An exciton in one subband of a thick well

The attraction v is the mean of 1/√(r² + z²) over a Gaussian separation z with standard deviation w = 2. In excitonic units the relative motion in the continuum plane has H = −½∇² + V, with V = −v. Enclose E, the second level with angular momentum m = 1.

Bounds are rounded outwards (lower ones down, upper ones up), and coefficients so as to lower each tangent and raise the parabola. Gaps and percentages come from the printed numbers.

On radial functions, with measure r dr, H = −½(d²/dr² + (1/r)d/dr) + 0.5/r² + V. Near 0, v ≈ 0.3989 ln(4.239/r), and far out v ≈ 1/r − 2/r³. Since V ≥ −1/r, the Coulomb level with one node, n = 5/2, gives E ≥ −1²/(2·2.5²) = −2/25. V is convex in 1/r, so it lies above its tangent at r = 7, −0.0088 − 0.9038/r. Hence E ≥ −0.0088 − 0.9038²/(2·2.5²) ≥ −0.0742. V is concave in r², so it lies below the parabola −0.0925 + 0.0001194r² that touches at r = 16. Its frequency is ω = √0.0002388, so E ≤ −0.0925 + 4ω ≤ −0.0306.

Some values, each from the unrounded v:
r | r·v | V | tangent | parabola
0.3 | 0.319 | −1.06 | −3.02 | −0.0925
1 | 0.614 | −0.614 | −0.913 | −0.0924
3 | 0.870 | −0.290 | −0.310 | −0.0914
6 | 0.954 | −0.159 | −0.159 | −0.0882
8 | 0.972 | −0.122 | −0.122 | −0.0849
10 | 0.982 | −0.0982 | −0.0992 | −0.0806
20 | 0.995 | −0.0498 | −0.0540 | −0.0447
30 | 0.998 | −0.0333 | −0.0389 | 0.0150
60 | 0.999 | −0.0167 | −0.0239 | 0.337

Temple's E ≥ ⟨H⟩ − variance/(ρ − ⟨H⟩) needs a floor ρ under all but two levels of m = 1. The tangent at r = 13, with n = 7/2, gives −0.00166 − 0.9673²/(2·3.5²) ≥ −0.03986. That is used as ρ.

Lehmann's and Ritz's bounds from r (1 + αr)exp(−αr), with a geometric sequence of α chosen afresh in each row. The moments (uncertified) are Ritz's, and the variance is that of the mixture with the highest Temple bound. Gaps are relative to the binding at the best upper bound.
functions | first α | ratio | ⟨r⟩ | ⟨v⟩ | variance | lower | upper | gap/binding | seconds, given the α
2 | 0.28 | 2 | 12.0 | 0.106 | 4.0e-5 | −0.0653 | −0.0635 | 0.028 | 0.01
3 | 0.28 | 2 | 11.9 | 0.109 | 1.0e-5 | −0.06408 | −0.06366 | 0.0066 | 0.02
4 | 0.4 | 1.2 | 11.0 | 0.116 | 6.4e-6 | −0.06415 | −0.06388 | 0.0042 | 0.02
6 | 0.2 | 1.5 | 11.2 | 0.115 | 1.2e-6 | −0.063963 | −0.063917 | 7.2e-4 | 0.02
9 | 0.3 | 1.3 | 11.2 | 0.115 | 8.0e-8 | −0.0639292 | −0.0639265 | 4.2e-5 | 0.03
13 | 0.2 | 1.3 | 11.2 | 0.115 | 3.5e-9 | −0.06392704 | −0.06392689 | 2.3e-6 | 0.04
18 | 0.2 | 1.3 | 11.2 | 0.115 | 2.5e-11 | −0.06392689694 | −0.06392689593 | 1.6e-8 | 0.06

So −0.06392689694 ≤ E ≤ −0.06392689593. Half of the variance comes from r < 0.95 with two functions, and from r < 0.067 with 18. Relative to the binding energy, the earlier lower bounds fall short of the best upper one by 25% (Coulomb) and 16% (tangent).

Varying w:
w | tangent | parabola | lower | upper
0.7 | −0.0791 | −0.0311 | −0.074133 | −0.074132
1.4 | −0.0767 | −0.0309 | −0.068104 | −0.068103
2 | −0.0742 | −0.0306 | −0.063927 | −0.063926
2.8 | −0.0706 | −0.0302 | −0.059384 | −0.059379
5.6 | −0.0596 | −0.0285 | −0.048645 | −0.048642